Choosing operators to bound an ionization energy: 7 electrons in 5 orbitals of the radical N[C](N)F with its C–N3 bond stretched to 1.90 Å

The radical CH₄FN₂ (SMILES N[C](N)F, with its heavy atoms numbered from the left), with its C–N3 bond stretched from 1.41 to 1.90 Å. We keep 7 electrons in 5 atom-centred combinations of ROHF/6-31G orbitals of the doublet, and freeze the other 26. They are 1 = sp(C→N3), 2 = sp(N3→C), 3 = sp(N1), 4 = sp(N3), 5 = sp(C).

Let a_p and b_p remove an up and a down electron from orbital p, and E_pq = a_p†a_q + b_p†b_q. Then H = Σ h_pq E_pq + ½ Σ (pq|rs) (E_pq E_rs − δ_qr E_ps) is defined by these rounded integrals, with h_pq = h_qp and (pq|rs) = (qp|rs) = (rs|pq). Any others are set to zero. That can drop small repulsion integrals, apart from their mean field, which we add to h. With that and the rounding, this H is only a model of the active space. Energies are in millihartree.
h11 = −2658, h22 = −2808, h33 = −2314, h44 = −2705, h55 = −2323, h12 = −194, h13 = 2, h14 = −29, h15 = −49, h23 = 4, h24 = −164, h25 = 9, h34 = 1, h35 = −77, h45 = 48
(11|11) = 735, (11|22) = 393, (11|33) = 298, (11|44) = 315, (11|55) = 546, (22|22) = 753, (22|33) = 199, (22|44) = 613, (22|55) = 280, (33|33) = 691, (33|44) = 181, (33|55) = 315, (44|44) = 730, (44|55) = 235, (55|55) = 632
(12|12) = 10, (13|13) = 2, (14|14) = 2, (15|15) = 51, (24|24) = 56, (35|35) = 4
(11|12) = 5, (11|13) = −4, (11|14) = −12, (11|15) = 4, (11|24) = 29, (11|25) = −2, (22|12) = −7, (22|13) = −2, (22|24) = 34, (22|25) = −5, (22|45) = −7, (33|12) = −4, (33|13) = 3, (33|14) = −2, (33|15) = −11, (33|23) = −2, (33|24) = 10, (33|25) = 4, (33|35) = 4, (33|45) = 3, (44|12) = −12, (44|13) = −2, (44|14) = 6, (44|15) = −7, (44|24) = 25, (44|25) = −5, (44|35) = 2, (44|45) = −8, (55|12) = −9, (55|14) = −12, (55|15) = 24, (55|23) = −2, (55|24) = 15, (55|25) = 6, (55|35) = −10, (55|45) = 10
(12|24) = 3, (12|45) = −2, (14|15) = −4, (14|24) = −2, (15|24) = −6, (15|35) = −4, (24|25) = −3, (24|45) = −2

Let E₁ be the lowest energy of this finite-basis H for 7 electrons with total spin 1/2 (sector 1), and E₂ that for 6 electrons with total spin 0 (sector 2), in the same orbitals. To bound E₂ − E₁ we need both energies from both sides. ⟨H⟩ is linear in the moments γ_pq = ⟨E_pq⟩ and Γ(pq|rs) = ⟨E_pq E_rs⟩ − δ_qr γ_ps, the spin-free one- and two-electron reduced density matrices (RDMs). As H is real, we can take the state to be real, with γ_pq = γ_qp and Γ(pq|rs) = Γ(rs|pq) = Γ(qp|sr). Minimizing ⟨H⟩ over all values of the moments that meet a chosen set of necessary conditions is a semidefinite program, and gives a lower bound (the variational 2-RDM method, or bootstrap).

Our operators are the excitations E_pq, the triplet excitations M_pq = √6 b_p†a_q, the singlet pairs S_pq = b_q a_p + b_p a_q, the triplet pairs T_pq = √6 a_q a_p, the hole pairs S† and T†, and c_p = √2 a_p and c†. The square roots only clear fractions. Averaging a state over all directions of its spin leaves γ and Γ unchanged, so we always do so, for trial states too. Then γ and Γ determine the averages of our operators' products. Normal ordering gives
⟨E_pq†E_rs⟩ = δ_pr γ_qs + Γ(qp|rs)
⟨M_pq†M_rs⟩ = 3δ_pr γ_qs − Γ(qp|rs) − 2Γ(qs|rp)
⟨S_pq†S_rs⟩ = Γ(pr|qs) + Γ(ps|qr)
⟨T_pq†T_rs⟩ = Γ(pr|qs) − Γ(ps|qr)
For holes, add 2δ_pq w_rs + 2δ_rs w_pq − δ_ps w_rq − δ_rq w_ps to each Γ(pq|rs), where w = δ − γ.

The N-representability conditions that we impose are:
- Sum rules, two for the number of electrons and one for the total spin: in sector 1, Σ γ_pp = 7, Σ_r Γ(pq|rr) = 6γ_pq and Σ Γ(pq|qp) = −12, and in sector 2, Σ γ_pp = 6, Σ_r Γ(pq|rr) = 5γ_pq and Σ_r Γ(pr|rq) = −γ_pq.
- Box bounds: 0 ≤ γ_pp ≤ 2, 0 ≤ Γ(pp|qq) ≤ 4, and any other γ is within ±1 and Γ within ±2.
- ⟨A†A⟩ ≥ 0 for each single operator A above.
- The square O†O has ⟨O†O⟩ ≥ 0 for every real combination O of the operators in a chosen basis, so that their moment matrix ⟨A†B⟩ is positive semidefinite. It has a block for each type of operator, and the constant 1 counts as type E. Complete blocks give the P (S, T), Q (S†, T†) and G (E, M) conditions.

This H is small enough to diagonalize, so we do that first. To make a trial state for each sector, we take the main kets of its exact lowest state, and optimize and round their amplitudes. Each trial state, which we don't normalize, gives an upper bound. In its kets, pq creates the singlet pair a_p†b_q† + a_q†b_p†, pp creates a_p†b_p†, and a lone p creates a_p†.
ψ₁ = 100|12 33 44 5⟩ + 75|22 33 44 5⟩ + 62|11 33 44 5⟩ − 28|11 33 44 2⟩ − 22|12 44 55 3⟩ + 20|22 33 44 1⟩ + 19|22 33 55 4⟩ − 19|22 44 55 3⟩ + 14|12 33 55 4⟩ − 13|33 44 55 2⟩ − 12|11 44 55 3⟩ + 7|15 22 33 4⟩ − 7|33 44 55 1⟩ + 6|11 33 55 4⟩ − 6|11 35 44 2⟩ + 5|11 33 45 2⟩ − 4|11 22 33 5⟩ − 3|11 23 44 5⟩ + 3|15 33 44 2⟩ + 3|22 35 44 1⟩ + 2|14 22 33 5⟩ − 2|15 22 44 3⟩
Its energy is U₁ ≈ −10961.630, and its correlation energy, counted from the determinant of its most occupied natural orbitals, is 35. The orbitals hold 0.95, 1.09, 1.95, 1.97 and 1.04 electrons.

ψ₂ = 50|12 33 44⟩ + 48|11 33 44⟩ − 29|22 33 45⟩ − 27|12 33 45⟩ + 25|22 33 44⟩ + 24|12 35 44⟩ + 21|25 33 44⟩ + 19|11 35 44⟩ + 17|15 33 44⟩ + 15|22 35 44⟩ − 14|14 22 33⟩ − 12|11 33 45⟩ + 11|22 34 55⟩ + 9|12 34 55⟩ + 8|11 24 33⟩ − 8|23 44 55⟩ − 6|13 44 55⟩ − 5|11 22 33⟩ + 5|22 33 55⟩ − 4|11 23 44⟩ + 4|11 34 55⟩ + 4|12 44 55⟩ − 4|14 22 35⟩ + 3|11 44 55⟩ + 3|12 33 55⟩ + 3|22 44 55⟩ + 3|24 33 55⟩ − 2|11 22 35⟩ + 2|13 22 44⟩ − 2|15 24 33⟩ − |11 25 34⟩ + |14 33 55⟩
Its energy is U₂ ≈ −10645.946. The orbitals hold 0.97, 0.98, 1.77, 1.68 and 0.60 electrons. We also solve each sector with complete blocks beforehand, and use those bounds and the exact energies to decide when to stop.

Each sector's gap is its U minus its lower bound, a gain is a rise of that bound, and the window on E₂ − E₁ is the sum of the two gaps. We use one basis for both sectors. We start with the operators that come nearest to annihilating ψ₁:
Block E: E11, E22, E31, E32, E34, E35, E41, E42, E43, E45, E55
Block M: M21, M31, M32, M33, M34, M35, M41, M42, M43, M44, M45
Block S: S11, S15, S22, S25, S55
Block S†: all but S11†, S12†, S15†, S22† and S25†
Block T: T12, T15, T25
Block T†: all but T15† and T25†
Block c: c1
Block c†: c3†, c4†
The bounds are then −11929 and −11834.

At each step we look for single operators or groups of up to three that would rule out either sector's minimizer, and shortlist them by cheap estimates that use the trial states. We try each candidate by solving both sectors again, and keep the one that narrows the window most per operator. Those that we show or work through are picked afterwards: the winner, the best for each sector alone, and a sample that favours the better ones. We give each with the lowest eigenvalue that its block would have at each sector's minimizer. It can gain only where that is negative. Choices are made before rounding, and ties or very near ties are broken arbitrarily. Gains, losses and computed bounds follow from the rounded gaps, so a very small gain or loss shows as zero. Moments, matrix entries, weights and other diagnostics are each rounded from unrounded values, so they can disagree in the last digits, or show as zero when small. Numbers are computed in floating point unless they are called proved. Proved bounds are rounded outwards, and their differences come from the printed numbers. By the minimizer we mean the optimal moments, taken near their analytic centre if they aren't unique.

The dual solution is a certificate: it writes ⟨H⟩ as the bound plus nonnegative terms, such as weighted squares. A term's slack is its value in ψ, so the slacks add up to the gap and show where the bound, or ψ, falls short. In a tight certificate, an operator's square can therefore have a large weight only if the operator nearly annihilates ψ. A certificate's split into squares isn't unique, so squares that we quote in different places can come from different splits.

Step 1. The gaps are 967 and 1188. We try 22 candidates, and show 6.
Sector 1. The off-diagonal moments that lower the minimizer's energy most, relative to ψ₁, are γ24 = 0.94 (0.01 in ψ₁; coefficient −328 in ⟨H⟩, counting every term with this moment), Γ(24|24) = −2 (−0.02 in ψ₁; coefficient 56 in ⟨H⟩), γ45 = −0.98 (−0.15 in ψ₁; coefficient 96 in ⟨H⟩) and γ15 = 1 (0.20 in ψ₁; coefficient −98 in ⟨H⟩).
Sector 2. Slack in each block or other part of the certificate, leaving out any that rounds to zero: box bounds 687, single operators 261, E 120, M 13, S 27, S† 46, T† 34.
Sector 2. Terms with most slack, taking at most one from each block: 56(2 + Γ(24|24)) has 110; the square of M54 with weight 30 has 102; 40(2 + Γ(12|24)) has 88.
Sector 2. Off the diagonal, the energy is lowered most by γ24 = 1 (0.25 in ψ₂; coefficient −328 in ⟨H⟩), Γ(24|24) = −2 (−0.03 in ψ₂; coefficient 56 in ⟨H⟩), γ35 = 1 (0.55 in ψ₂; coefficient −154 in ⟨H⟩) and γ15 = 1 (0.32 in ψ₂; coefficient −98 in ⟨H⟩).
The minimizer in sector 1 has Γ(15|24) = 2 (0.00 in ψ₁; coefficient −12 in ⟨H⟩), Γ(14|25) = 2 (0.00 in ψ₁; coefficient 0 in ⟨H⟩), γ11 = 1.34, γ55 = 1.33, Γ(11|44) = 1.66, Γ(14|41) = −0.28, Γ(22|55) = 2.07 and Γ(25|52) = −0.65. For O = M25 + M41,
⟨O†O⟩ = [3γ55 − 2Γ(22|55) − Γ(25|52)] + [3γ11 − 2Γ(11|44) − Γ(14|41)] − 2[Γ(14|25) + 2Γ(15|24)] = 0.50 + 0.98 − 12.00 = −10.52, against 1.4 in ψ₁.
add | eigenvalue in sector 1 | in sector 2 | gain in sector 1 | in sector 2
E12, E21, E44 | −6.3 | −6.1 | 485 | 695
E33 | −1.4 | −2.4 | 174 | 282
E44 | −2.5 | −2.9 | 230 | 353
M14 | −8.1 | −8.3 | 53 | 74
M25 | −7.6 | −7.4 | 33 | 38
c1†, c2† | −1.3 | −1.2 | 260 | 237
We keep E44, which counts the electrons in sp(N3).

Step 2. The gaps are 737 and 835. We try 25 candidates, and show 9.
Sector 2. Terms with most slack: the square of E44 − 0.93 E55 + 0.65 E22 − 0.54 E11 + … with weight 74 has 150; 56(2 + Γ(24|24)) has 110; 56(2 − Γ(15|44)) has 81.
The minimizer in sector 1 has Γ(15|53) = 2 (0.06 in ψ₁; coefficient −8 in ⟨H⟩), γ55 = 1.12, Γ(15|51) = −0.97 and Γ(35|53) = −0.96. For O = E15 − E35,
⟨O†O⟩ = [γ55 + Γ(15|51)] + [γ55 + Γ(35|53)] − 2Γ(15|53) = 0.15 + 0.16 − 4.00 = −3.69, against 0.48 in ψ₁.
add | eigenvalue 1 | eigenvalue 2 | gain 1 | gain 2
E12 | −3.2 | −3.6 | 89 | 177
E12, E24, E52 | −5.4 | −4.9 | 237 | 323
E15 | −3.6 | −2.9 | 215 | 204
E51 | −2.5 | −2.5 | 163 | 146
M24 | −9.1 | −8.8 | 100 | 98
M25 | −8.2 | −7.7 | 36 | 43
S45 | −4.8 | −5.2 | 23 | 27
S12† | −5.6 | −5.8 | 53 | 71
S22† | −5.6 | −5.8 | 125 | 139
We keep E15, which moves an electron from sp(C) to sp(C→N3).

Step 3. The gaps are 522 and 631. We try 23 candidates, and show 6.
The minimizer in sector 1 has Γ(24|24) = −2 (−0.02 in ψ₁; coefficient 56 in ⟨H⟩), γ22 = 1.39, γ44 = 1.51, Γ(22|22) = 0.78 and Γ(44|44) = 1.05. For O = S22† + S44†,
⟨O†O⟩ = [4 − 4γ22 + 2Γ(22|22)] + [4 − 4γ44 + 2Γ(44|44)] + 4Γ(24|24) = 0.00 + 0.06 − 8.00 = −7.94, against 0.44 in ψ₁.
add | eigenvalue 1 | eigenvalue 2 | gain 1 | gain 2
1 | −0.022 | −0.22 | 10 | 113
E12 | −3.9 | −3.8 | 94 | 152
M24, M52, M54 | −13 | −13 | 133 | 140
M25 | −5.5 | −5.6 | 14 | 21
S22† | −5.7 | −5.8 | 125 | 138
c1†, c2† | −0.57 | −0.63 | 81 | 89
We keep S22†, which puts a singlet pair into sp(N3→C).

Step 4. The gaps are 397 and 493. We try 24 candidates, and show 7.
Sector 1. Slack by part: box bounds 152, single operators 32, E 157, M 4, S 17, S† 29, T 2, T† 4.
Sector 1. Terms with most slack: the square of E44 − 0.63 E35 − 0.61 E55 − 0.41 E41 + … with weight 80 has 101; 24(2 − Γ(12|22)) has 36; the square of S22† + 0.2 S44† − 0.05 S13† + 0.03 S23† + … with weight 54 has 26.
Sector 1. Off the diagonal, the energy is lowered most by γ24 = 0.26 (0.01 in ψ₁; coefficient −328 in ⟨H⟩), γ12 = 1 (0.91 in ψ₁; coefficient −388 in ⟨H⟩), γ14 = 0.56 (0.01 in ψ₁; coefficient −58 in ⟨H⟩) and γ45 = −0.45 (−0.15 in ψ₁; coefficient 96 in ⟨H⟩).
Sector 2. Slack by part: box bounds 176, single operators 20, E 178, M 19, S 10, S† 61, T† 29.
Sector 2. Terms with most slack: the square of E55 − 0.92 E44 − 0.6 E22 + 0.47 E11 + … with weight 86 has 126; the square of S22† + 0.12 S44† + 0.06 S35† − 0.04 S24† + … with weight 58 has 49; 81(2 − Γ(12|44)) has 44.
The minimizer in sector 2 has Γ(12|51) = −0.92 (0.22 in ψ₂; coefficient 0 in ⟨H⟩) and γ25 = −0.93 (0.11 in ψ₂; coefficient 18 in ⟨H⟩). For A = E12, B = E15 and C = E44,
⟨A†A⟩ = γ22 + Γ(12|21) = 0.53
⟨A†B⟩ = γ25 + Γ(12|51) = −1.86, ⟨B†B⟩ = γ55 + Γ(15|51) = 0.48
⟨A†C⟩ = Γ(12|44) = 2, ⟨B†C⟩ = Γ(15|44) = 0.77, ⟨C†C⟩ = γ44 + Γ(44|44) = 2.19
So O = A + 0.9B − 0.6C has ⟨O†O⟩ = −4.9, against 1.2 in ψ₂.
add | eigenvalue 1 | eigenvalue 2 | gain 1 | gain 2
E12 | −3.9 | −3.8 | 94 | 147
E21 | −3.7 | −3.8 | 95 | 143
E33 | −0.10 | −1.2 | 10 | 104
M11 | −3.8 | −5.4 | 26 | 51
M13 | −4.9 | −5.3 | 4 | 5
S12† | −4.6 | −5.0 | 54 | 72
T15†, T25† | −4.1 | −6.8 | 33 | 212
We keep E12, which moves an electron from sp(N3→C) to sp(C→N3). The new certificate in sector 2 has E12 in the square of E44 − 0.75 E12 − 0.46 E42 − 0.35 E11 + …, with weight 55.

Step 5. The gaps are 303 and 346. We try 23 candidates, and show 8.
Sector 2. Slack by part: box bounds 75, single operators 9, E 176, M 10, S 16, S† 47, T† 13.
Sector 2. Terms with most slack: the square of E55 − 0.92 E44 − 0.83 E22 + 0.73 E11 + … with weight 57 has 131; 332(1 − γ12) has 45.
The minimizer in sector 2 has γ35 = 0.78 (0.55 in ψ₂; coefficient −154 in ⟨H⟩), Γ(22|22) = 0.11 (0.37 in ψ₂), γ22 = 1.053, γ55 = 0.88, Γ(22|35) = 0.53 and Γ(35|53) = −0.12. For O = E22 + 0.9 E35 − 1.6,
⟨O†O⟩ = [γ22 + Γ(22|22)] + 0.81[γ55 + Γ(35|53)] + 2.56 + 1.8Γ(22|35) − 3.2γ22 − 2.88γ35 = 1.16 + 0.62 + 2.56 + 0.95 − 3.37 − 2.25 = −0.33, against 0.49 in ψ₂.
add | eigenvalue 1 | eigenvalue 2 | gain 1 | gain 2
1 | −0.013 | −0.14 | 3 | 64
E14 | −2.6 | −2.7 | 22 | 15
E33 | −0.059 | −0.86 | 3 | 64
E51 | −2.0 | −2.1 | 24 | 28
E54 | −2.1 | −2.2 | 43 | 17
M13 | −4.7 | −4.8 | 3 | 4
M55 | −1.5 | −1.2 | 33 | 23
c1†, c2†, c5† | −0.39 | −0.42 | 55 | 41
We keep the constant.

Step 6. The gaps are 300 and 281.7. We try 23 candidates, and show 7.
Sector 2. Off the diagonal, the energy is lowered most by γ12 = 1 (0.86 in ψ₂; coefficient −388 in ⟨H⟩), γ15 = 0.61 (0.32 in ψ₂; coefficient −98 in ⟨H⟩) and γ24 = 0.33 (0.25 in ψ₂; coefficient −328 in ⟨H⟩).
The minimizer in sector 2 has Γ(12|45) = −2 (−0.69 in ψ₂; coefficient −4 in ⟨H⟩), γ11 = 0.96, γ55 = 0.71, Γ(12|21) = 0.49 and Γ(45|54) = −0.20. For O = E45 + 0.8 E21,
⟨O†O⟩ = [γ55 + Γ(45|54)] + 0.64[γ11 + Γ(12|21)] + 1.6Γ(12|45) = 0.51 + 0.93 − 3.20 = −1.76, against 0.36 in ψ₂.
add | eigenvalue 1 | eigenvalue 2 | gain 1 | gain 2
E21 | −2.0 | −2.0 | 163 | 166.8
E51 | −1.9 | −1.8 | 23 | 30.3
E52 | −1.9 | −1.1 | 14 | 8.6
E54 | −2.1 | −2.0 | 46 | 30.3
M24 | −7.3 | −7.1 | 15 | 15.8
c1†, c2† | −0.22 | −0.16 | 40 | 18.4
c2†, c5† | −0.27 | 0.0019 | 19 | 0.0
We keep E21, which moves an electron from sp(C→N3) to sp(N3→C). The operator E21 − E22 takes an electron from the antibonding combination of sp(C→N3) and sp(N3→C), φ1 − φ2 (where φ_p is orbital p), which holds only 0.11 electrons. So its square averages to only 0.30 in ψ₂, against 1.5 for E21 alone. The new certificate in sector 2 has E21 in the square of E22 + 0.96 E44 − 0.86 E21 − 0.72 + …, with weight 73.

Step 7. The gaps are 136.8 and 114.9. We try 22 candidates, and show 9.
The minimizer in sector 1 has Γ(14|51) = 2 (0.06 in ψ₁; coefficient −8 in ⟨H⟩), Γ(11|44) = 1.74, Γ(11|45) = −0.43, Γ(11|55) = 0.97, Γ(14|41) = −0.88 and Γ(15|51) = −0.86. For O = S15 − 0.8 S14,
⟨O†O⟩ = [Γ(11|55) + Γ(15|51)] + 0.64[Γ(11|44) + Γ(14|41)] − 1.6[Γ(11|45) + Γ(14|51)] = 0.11 + 0.55 − 2.51 = −1.85, against 1.2 in ψ₁.
add | eigenvalue 1 | eigenvalue 2 | gain 1 | gain 2
E51 | −2.0 | −1.7 | 31.1 | 22.9
M11 | −2.9 | −2.6 | 23.5 | 15.8
M15 | −0.082 | −0.78 | 0.4 | 11.2
M55 | −1.1 | −0.73 | 25.2 | 21.8
S14 | −1.2 | −1.1 | 13.0 | 7.2
S11† | −5.3 | −5.4 | 11.8 | 12.1
S25† | −4.3 | −3.8 | 21.5 | 11.8
T14, T24 | −1.8 | −1.3 | 17.3 | 2.8
c2, c3, c5 | 0.049 | −0.042 | 0.0 | 0.8
We keep E51, which moves an electron from sp(C→N3) to sp(C).

Step 8. The gaps are 105.7 and 92.0. We try 21 candidates, and show 6.
The minimizer in sector 1 has Γ(24|54) = 2 (0.00 in ψ₁; coefficient −4 in ⟨H⟩), γ22 = 1.08, γ44 = 1.93, Γ(24|42) = −1.01 and Γ(45|54) = −0.95. For O = E42 − 0.8 E54,
⟨O†O⟩ = [γ22 + Γ(24|42)] + 0.64[γ44 + Γ(45|54)] − 1.6Γ(24|54) = 0.07 + 0.63 − 3.20 = −2.50, against 0.64 in ψ₁.
add | eigenvalue 1 | eigenvalue 2 | gain 1 | gain 2
E14 | −2.3 | −2.5 | 12.8 | 16.2
E54 | −1.7 | −1.6 | 24.1 | 21.7
M14 | −7.1 | −7.2 | 11.3 | 10.6
M51 | −0.41 | −0.56 | 11.6 | 8.5
S25† | −4.4 | −3.7 | 20.9 | 23.0
c2†, c5† | −0.088 | −0.013 | 11.5 | 0.2
We keep E54, which moves an electron from sp(N3) to sp(C). To see why E34 and E54 go together, note that E34|12 44 55 3⟩ = E54|12 33 44 5⟩. These kets have amplitudes −22 and 100 in ψ₁, so they cancel in E34 + 0.22 E54. Its square averages to 0.0015 in ψ₁, against 0.048 for E34 alone. The new certificate in sector 1 has E54 in the square of E34 + 0.66 E55 + 0.43 E54 + 0.39 E15 + …, with weight 88.

Step 9. The gaps are 81.6 and 70.3. We try 22 candidates, and show 9.
Sector 1. Terms with most slack: the square of E22 + 0.99 E12 + 0.6 E42 − 2.2 + … with weight 44 has 15; 6.0(2 − Γ(24|52)) has 11.
The minimizer in sector 2 has Γ(14|24) = 2 (0.04 in ψ₂; coefficient −4 in ⟨H⟩), γ22 = 0.98, γ44 = 1.65, Γ(14|41) = −0.77 and Γ(24|42) = −0.78. For O = E42 − 0.8 E14,
⟨O†O⟩ = [γ22 + Γ(24|42)] + 0.64[γ44 + Γ(14|41)] − 1.6Γ(14|24) = 0.20 + 0.56 − 3.20 = −2.44, against 0.72 in ψ₂.
add | eigenvalue 1 | eigenvalue 2 | gain 1 | gain 2
E14 | −2.4 | −2.4 | 13.3 | 15.6
M11 | −0.34 | −0.38 | 9.7 | 3.9
M22 | −3.1 | −0.40 | 16.9 | 3.8
M55 | −0.25 | −0.29 | 4.5 | 6.2
S12, S44 | −4.0 | −4.5 | 18.6 | 21.4
S33 | −2.3 | −2.5 | 2.8 | 3.0
S12† | −3.4 | −3.4 | 13.3 | 10.6
S25† | −1.8 | −0.36 | 12.3 | 6.2
T15†, T25† | −1.5 | −0.55 | 16.4 | 4.4
We keep E14, which moves an electron from sp(N3) to sp(C→N3).

Step 10. The gaps are 68.3 and 54.7. We try 25 candidates, and show 10.
Sector 2. Slack by part: box bounds 4, E 43, M 1, S 4, S† 2, T† 1.
The minimizer in sector 2 has Γ(12|12) = −0.12 (0.27 in ψ₂; coefficient 10 in ⟨H⟩), γ11 = 0.98, γ12 = 0.84, γ22 = 0.98, Γ(11|22) = 0.73, Γ(12|21) = 0.59, Γ(12|22) = 0.38 and Γ(22|22) = 0.29. For O = M21 − 0.9 M12 − 0.9 M22,
⟨O†O⟩ = [3γ11 − 2Γ(11|22) − Γ(12|21)] + 0.81[3γ22 − 2Γ(11|22) − Γ(12|21)] + 0.81[3γ22 − 3Γ(22|22)] + 5.4Γ(12|12) − 1.8[3γ12 − 3Γ(12|22)] − 4.86Γ(12|22) = 0.89 + 0.72 + 1.68 − 0.65 − 2.48 − 1.85 = −1.69, against 0.62 in ψ₂.
add | eigenvalue 1 | eigenvalue 2 | gain 1 | gain 2
E52 | −1.8 | −0.36 | 12.3 | 3.5
M11 | −0.31 | −0.25 | 9.2 | 1.9
M11, M12 | −0.88 | −0.72 | 28.2 | 20.9
M12, M22 | −3.3 | −0.68 | 36.0 | 22.1
M15 | −0.11 | −0.18 | 0.5 | 0.7
M22 | −3.1 | −0.31 | 16.4 | 2.3
M55 | −0.15 | −0.21 | 3.5 | 4.3
S12 | −0.43 | −0.48 | 6.6 | 9.5
S33 | −2.3 | −2.5 | 2.9 | 3.0
S11† | −3.7 | −3.7 | 5.3 | 6.3
We keep M12 and M22. The operator M22 + 0.9 M12 puts an electron into the bonding combination of sp(N3→C) and sp(C→N3), φ2 + 0.9φ1, which already holds 1.93 electrons. So its square averages to only 0.22 in ψ₁, against 2.0 for M22 alone. The new certificate in sector 1 has M22 in the square of M22 − 0.76 M21 + 0.73 M12 + 0.25 M42 + …, with weight 32, and its cross terms with M22 supply −145 of the coefficient −388 of γ12 in ⟨H⟩.

Step 11. The gaps are 32.3 and 32.6. We try 22 candidates, and show 6.
Sector 1. Terms with most slack: the square of E34 + 0.94 E55 + 0.78 E35 + 0.61 E15 + … with weight 36 has 8; the square of S15 − 0.89 S55 − 0.52 S11 − 0.27 S25 + … with weight 23 has 7; 2.0(2 + Γ(13|13)) has 4.0.
The minimizer in sector 1 has Γ(13|13) = −2 (0.00 in ψ₁; coefficient 2 in ⟨H⟩), γ11 = 0.97, γ33 = 1.91 and Γ(13|31) = −0.83. For O = E31 + 0.8 E13,
⟨O†O⟩ = [γ11 + Γ(13|31)] + 0.64[γ33 + Γ(13|31)] + 1.6Γ(13|13) = 0.14 + 0.69 − 3.20 = −2.37, against 0.67 in ψ₁.
add | eigenvalue 1 | eigenvalue 2 | gain 1 | gain 2
E13 | −1.5 | −1.6 | 4.1 | 6.5
E25 | −0.42 | −0.30 | 4.9 | 3.7
M52 | −0.24 | −0.16 | 2.2 | 0.6
S35 | −0.24 | −0.14 | 1.5 | 1.7
S15† | −0.21 | −0.23 | 3.3 | 2.2
T13, T14 | −0.037 | 0.044 | 0.4 | 0.0
We keep E13, which moves an electron from sp(N1) to sp(C→N3).

Step 12. The gaps are 28.21 and 26.08. We try 26 candidates, and show 11.
The minimizer in sector 2 has Γ(11|14) = 0.03 (−0.01 in ψ₂; coefficient −24 in ⟨H⟩) and Γ(11|24) = 0.25 (0.22 in ψ₂; coefficient 58 in ⟨H⟩). For A = M41, B = M21 and C = M11,
⟨A†A⟩ = 3γ11 − 2Γ(11|44) − Γ(14|41) = 0.347
⟨A†B⟩ = −2Γ(11|24) − Γ(12|41) = −0.365, ⟨B†B⟩ = 3γ11 − 2Γ(11|22) − Γ(12|21) = 1.11
⟨A†C⟩ = −3Γ(11|14) = −0.095, ⟨B†C⟩ = −3Γ(11|12) = −1.152, ⟨C†C⟩ = 3γ11 − 3Γ(11|11) = 1.94
So O = A + 0.9B + 0.6C has ⟨O†O⟩ = −0.071, against 0.074 in ψ₂.
add | eigenvalue 1 | eigenvalue 2 | gain 1 | gain 2
E25 | −0.44 | −0.24 | 5.31 | 2.29
M11 | −0.24 | −0.16 | 4.59 | 4.27
M14 | −0.075 | −0.064 | 0.68 | 0.19
S34 | −0.0025 | −0.073 | 0.00 | 0.78
S11†, S12† | −0.42 | −0.50 | 2.98 | 3.43
S11†, S15† | −0.52 | −0.38 | 11.36 | 4.66
S15† | −0.23 | −0.21 | 3.40 | 1.95
T13 | −0.026 | 0.052 | 0.30 | 0.00
T13, T23, T35 | −0.059 | −0.10 | 0.64 | 0.38
T23, T24 | −0.041 | 0.036 | 0.42 | 0.00
c5† | −0.0068 | 0.026 | 0.28 | 0.00
We keep M11, which flips the spin in sp(C→N3). The operator M11 + 1.1 M21 puts an electron into the bonding combination of sp(C→N3) and sp(N3→C), φ1 + 1.1φ2, which already holds 1.93 electrons. So its square averages to only 0.22 in ψ₁, against 2.0 for M11 alone. The new certificate in sector 1 has M11 in the square of M11 + 0.99 M21 − 0.81 M12 + 0.4 M33 + …, with weight 20, and its cross terms with M11 supply −96 of the coefficient −388 of γ12 in ⟨H⟩.

Step 13. The gaps are 23.62 and 21.81. We try 25 candidates, and show 8.
The minimizer in sector 1 has Γ(33|35) = 0.27 (0.21 in ψ₁; coefficient 8 in ⟨H⟩) and γ33 = 1.924 (1.952 in ψ₁). For A = M33, B = M21, C = M11 and D = M53,
⟨A†A⟩ = 3γ33 − 3Γ(33|33) = 0.23
⟨A†B⟩ = −Γ(12|33) − 2Γ(13|32) = −0.024, ⟨B†B⟩ = 3γ11 − 2Γ(11|22) − Γ(12|21) = 0.80
⟨A†C⟩ = −Γ(11|33) − 2Γ(13|31) = −0.06, ⟨B†C⟩ = −3Γ(11|12) = −1.19, ⟨C†C⟩ = 3γ11 − 3Γ(11|11) = 1.95
⟨A†D⟩ = −3Γ(33|35) = −0.82, ⟨B†D⟩ = −Γ(12|53) − 2Γ(13|52) = −0.16, ⟨C†D⟩ = −Γ(11|35) − 2Γ(13|51) = −0.08, ⟨D†D⟩ = 3γ33 − 2Γ(33|55) − Γ(35|53) = 2.70
So O = A + 0.7B + 0.4C + 0.3D has ⟨O†O⟩ = −0.15, against 0.043 in ψ₁.
add | eigenvalue 1 | eigenvalue 2 | gain 1 | gain 2
E25 | −0.32 | −0.21 | 4.48 | 1.72
M14 | −0.023 | −0.11 | 0.19 | 0.88
M25 | −0.29 | −0.24 | 2.25 | 1.31
M53 | −0.12 | −0.073 | 2.19 | 0.21
S35 | −0.13 | −0.11 | 1.47 | 2.31
S45 | −0.048 | −0.061 | 0.39 | 1.20
S11†, S15† | −0.43 | −0.37 | 12.17 | 3.57
T13, T23, T35 | −0.057 | −0.086 | 0.48 | 0.46
We keep S11† and S15†. The new certificate in sector 1 has S11† in the square of S15† + 0.88 S55† + 0.51 S11† − 0.45 S23† + …, with weight 22, and its cross terms with S11† supply −46 of the coefficient −98 of γ15 in ⟨H⟩.

Step 14. The gaps are 11.45 and 18.24. We try 26 candidates, and show 6.
Sector 1. Off the diagonal, the energy is lowered most by Γ(15|51) = −0.62 (−0.50 in ψ₁; coefficient 51 in ⟨H⟩), γ35 = 0.244 (0.211 in ψ₁; coefficient −154 in ⟨H⟩) and Γ(15|15) = −0.04 (0.02 in ψ₁; coefficient 51 in ⟨H⟩).
Sector 2. Slack by part: E 10.8, M 1.8, S 2.5, S† 2.6, T† 0.5.
Sector 2. Terms with most slack: the square of E22 + 0.66 E44 − 0.3 E21 − 1.96 + … with weight 281 has 5.4; the square of S15 − 0.88 S55 − 0.44 S11 − 0.43 S25 + … with weight 16 has 2.4.
The minimizer in sector 2 has Γ(13|23) = −0.13 (0.00 in ψ₂; coefficient 0 in ⟨H⟩) and Γ(33|33) = 1.48 (1.54 in ψ₂). For A = S33†, B = S11† and C = S12†,
⟨A†A⟩ = 4 − 4γ33 + 2Γ(33|33) = 0.01
⟨A†B⟩ = 2Γ(13|13) = −0.03, ⟨B†B⟩ = 4 − 4γ11 + 2Γ(11|11) = 0.78
⟨A†C⟩ = 2Γ(13|23) = −0.26, ⟨B†C⟩ = −2γ12 + 2Γ(11|12) = −0.86, ⟨C†C⟩ = 2 − γ11 − γ22 + Γ(11|22) + Γ(12|21) = 1.17
So O = A + 0.5B + 0.5C has ⟨O†O⟩ = −0.22, against 0.086 in ψ₂.
add | eigenvalue 1 | eigenvalue 2 | gain 1 | gain 2
M14 | −0.0042 | −0.012 | 0.03 | 0.17
S35 | −0.10 | −0.12 | 0.21 | 2.60
S12† | −0.16 | −0.28 | 1.74 | 2.04
S25† | −0.34 | −0.090 | 2.92 | 1.29
T24 | −0.017 | 0.052 | 0.08 | 0.00
c1†, c2†, c5† | −0.016 | 0.0025 | 0.90 | 0.00
We keep S25†, which puts a singlet pair into sp(N3→C) and sp(C). The operator S25† + 0.9 S15† puts an electron into the bonding combination of sp(N3→C) and sp(C→N3), φ2 + 0.9φ1, which already holds 1.93 electrons. So its square averages to only 0.058 in ψ₁, against 0.47 for S25† alone. The new certificate in sector 1 has S25† in the square of S14† + 0.86 S13† + 0.81 S15† + 0.74 S25† − 0.15 S55† − 0.06 S22† + …, with weight 14, and its cross terms with S25† supply 8.8 of the coefficient 18 of γ25 in ⟨H⟩.

Step 15. The gaps are 8.53 and 16.95. We try 27 candidates, and show 7.
Sector 1. Slack by part: E 2.9, M 0.7, S 1.4, S† 2.7, T† 0.8.
Sector 1. Terms with most slack: the square of S55† + 0.75 S44† + 0.64 S15† − 0.34 S24† + … with weight 29 has 2.0; the square of E22 + 0.58 E44 − 0.4 E34 − 2.45 + … with weight 243 has 1.5; the square of S15 − 0.65 S55 − 0.54 S25 − 0.22 S11 + … with weight 16 has 1.4.
The minimizer in sector 2 has Γ(15|15) = −0.1252 (0.01 in ψ₂; coefficient 51 in ⟨H⟩), Γ(11|11) = 0.339, Γ(14|15) = −0.066, Γ(44|55) = 0.922, Γ(45|54) = −0.085, Γ(45|55) = −0.1308 and Γ(55|55) = 0.0981. For O = S55 + 0.4 S11 + 0.4 S45,
⟨O†O⟩ = 2Γ(55|55) + 0.32Γ(11|11) + 0.16[Γ(44|55) + Γ(45|54)] + 1.6Γ(15|15) + 1.6Γ(45|55) + 0.64Γ(14|15) = 0.1962 + 0.1085 + 0.1339 − 0.2003 − 0.2093 − 0.0422 = −0.0132, against 0.28 in ψ₂.
add | eigenvalue 1 | eigenvalue 2 | gain 1 | gain 2
E53 | −0.010 | −0.023 | 0.49 | 1.67
M14, M24 | −0.026 | −0.12 | 0.07 | 0.39
S34 | −0.00084 | −0.045 | 0.02 | 0.85
S35, S45 | −0.11 | −0.15 | 2.68 | 3.27
S45 | −0.026 | −0.057 | 0.47 | 1.13
S12† | −0.13 | −0.32 | 1.14 | 2.36
c1†, c5† | −0.0012 | 0.022 | 0.05 | 0.00
We keep S12†, which puts a singlet pair into sp(C→N3) and sp(N3→C). The operator S12† + S22† puts an electron into the bonding combination of sp(C→N3) and sp(N3→C), φ1 + φ2, which already holds 1.84 electrons. So its square averages to only 0.16 in ψ₂, against 1.2 for S12† alone. The new certificate in sector 2 has S12† in the square of S12† + 0.78 S22† + 0.68 S11† − 0.39 S13† + …, with weight 26, and its cross terms with S12† supply −150 of the coefficient −388 of γ12 in ⟨H⟩.

Step 16. The gaps are 7.39 and 14.59. We try 27 candidates, and show 7.
Sector 2. Off the diagonal, the energy is lowered most by Γ(15|15) = −0.09 (0.01 in ψ₂; coefficient 51 in ⟨H⟩), γ25 = 0.05 (0.11 in ψ₂; coefficient 18 in ⟨H⟩) and Γ(25|33) = 0.09 (0.22 in ψ₂; coefficient 8 in ⟨H⟩).
The minimizer in sector 2 has Γ(25|35) = 0.000 (0.034 in ψ₂; coefficient 0 in ⟨H⟩) and Γ(33|55) = 0.96 (0.93 in ψ₂). For A = M35, B = M51 and C = M52,
⟨A†A⟩ = 3γ55 − 2Γ(33|55) − Γ(35|53) = 0.167
⟨A†B⟩ = −3Γ(15|35) = −0.317, ⟨B†B⟩ = 3γ11 − 2Γ(11|55) − Γ(15|51) = 2.14
⟨A†C⟩ = −3Γ(25|35) = 0.000, ⟨B†C⟩ = 3γ12 − 2Γ(12|55) − Γ(15|52) = 1.726, ⟨C†C⟩ = 3γ22 − 2Γ(22|55) − Γ(25|52) = 1.78
So O = A + 0.6B − 0.6C has ⟨O†O⟩ = −0.045, against 0.092 in ψ₂.
add | eigenvalue 1 | eigenvalue 2 | gain 1 | gain 2
E25 | −0.010 | −0.092 | 0.18 | 2.50
M25 | −0.012 | −0.026 | 0.10 | 0.40
M51, M52 | −0.043 | −0.13 | 0.89 | 1.72
S12 | −0.16 | −0.19 | 0.93 | 2.41
S23 | −0.00051 | −0.031 | 0.01 | 0.41
S34 | −0.00089 | −0.032 | 0.02 | 0.43
c2†, c5† | −0.0010 | 0.017 | 0.03 | 0.00
We keep S12, which takes a singlet pair from sp(C→N3) and sp(N3→C). Note that S11|11 33 44⟩ = S12|12 33 44⟩. These kets have amplitudes 48 and 50 in ψ₂, so they cancel in S11 − 0.96 S12. Its square averages to 0.11 in ψ₂, against 0.74 for S11 alone. The new certificate in sector 2 has S12 in the square of S12 − 0.68 S22 − 0.66 S11 − 0.016 S15 + …, with weight 23, and its cross terms with S12 supply −0.72 of the coefficient −4 of Γ(11|25) in ⟨H⟩.

Step 17. The gaps are 6.46 and 12.18. We try 27 candidates, and show 7.
Sector 1. Off the diagonal, the energy is lowered most by Γ(15|51) = −0.54 (−0.50 in ψ₁; coefficient 51 in ⟨H⟩), γ35 = 0.224 (0.211 in ψ₁; coefficient −154 in ⟨H⟩) and γ45 = −0.173 (−0.153 in ψ₁; coefficient 96 in ⟨H⟩).
The minimizer in sector 1 has γ22 = 1.092 (1.086 in ψ₁) and γ35 = 0.224 (0.211 in ψ₁; coefficient −154 in ⟨H⟩). For A = T23† and B = T25†,
⟨A†A⟩ = 6 − 3γ22 − 3γ33 + Γ(22|33) − Γ(23|32) = 0.055
⟨A†B⟩ = −3γ35 + Γ(22|35) − Γ(23|52) = −0.304, ⟨B†B⟩ = 6 − 3γ22 − 3γ55 + Γ(22|55) − Γ(25|52) = 1.27
So O = A + 0.2B has ⟨O†O⟩ = −0.016, against 0.0008 in ψ₁.
add | eigenvalue 1 | eigenvalue 2 | gain 1 | gain 2
E25 | −0.022 | −0.061 | 0.66 | 2.45
E53 | −0.0086 | −0.011 | 0.46 | 0.50
M15 | −0.050 | −0.046 | 0.42 | 0.65
S33, S35 | −0.054 | −0.085 | 0.81 | 1.33
S35 | −0.050 | −0.051 | 0.77 | 0.71
T15†, T25† | −0.036 | −0.079 | 1.73 | 1.13
T25† | −0.029 | −0.016 | 1.02 | 0.29
We keep E25, which moves an electron from sp(C) to sp(N3→C).

With 19 operators added, the gaps are 5.80 and 9.73. We stop here to keep the program small. Complete blocks would leave 1.869 and 5.42.

The sum-of-squares certificate for the conditions that we chose, rounded to rational numbers and verified in exact arithmetic, proves E₁ ≥ −10967.43. These are some of its main squares:
weight | operator | slack
214 | E22 + 0.56 E44 − 0.48 E34 − 1.83 + … | 0.7
83 | E11 − 0.65 E34 + 0.4 E21 − 1.24 + … | 0.3
41 | S55† + 0.72 S15† + 0.32 S11† − 0.23 S14† + … | 0.4
18 | M11 + 0.9 M21 − 0.55 M12 − 0.45 M32 + … | 0.7

The sum-of-squares certificate for the conditions that we chose, rounded to rational numbers and verified in exact arithmetic, proves E₂ ≥ −10655.68. These are some of its main squares:
weight | operator | slack
252 | E22 + 0.67 E44 − 0.41 E21 − 1.8 + … | 3.3
76 | E11 + 0.48 E21 − 0.33 E15 − 1.08 + … | 0.7
56 | S24† + 0.38 S22† + 0.36 S12† + 0.31 S14† + … | 0.2
18 | S11 − 0.93 S12 + 0.4 S22 + 0.27 S55 + … | 0.7

With the trial states, we have proved −10967.43 ≤ E₁ ≤ −10961.62 and −10655.68 ≤ E₂ ≤ −10645.94, and so 305.94 ≤ E₂ − E₁ ≤ 321.49. In particular, sector 1 is the lower. This holds for this rounded H, and is not a bound for the real molecule. Our earlier diagonalization gave E₂ − E₁ ≈ 315.26.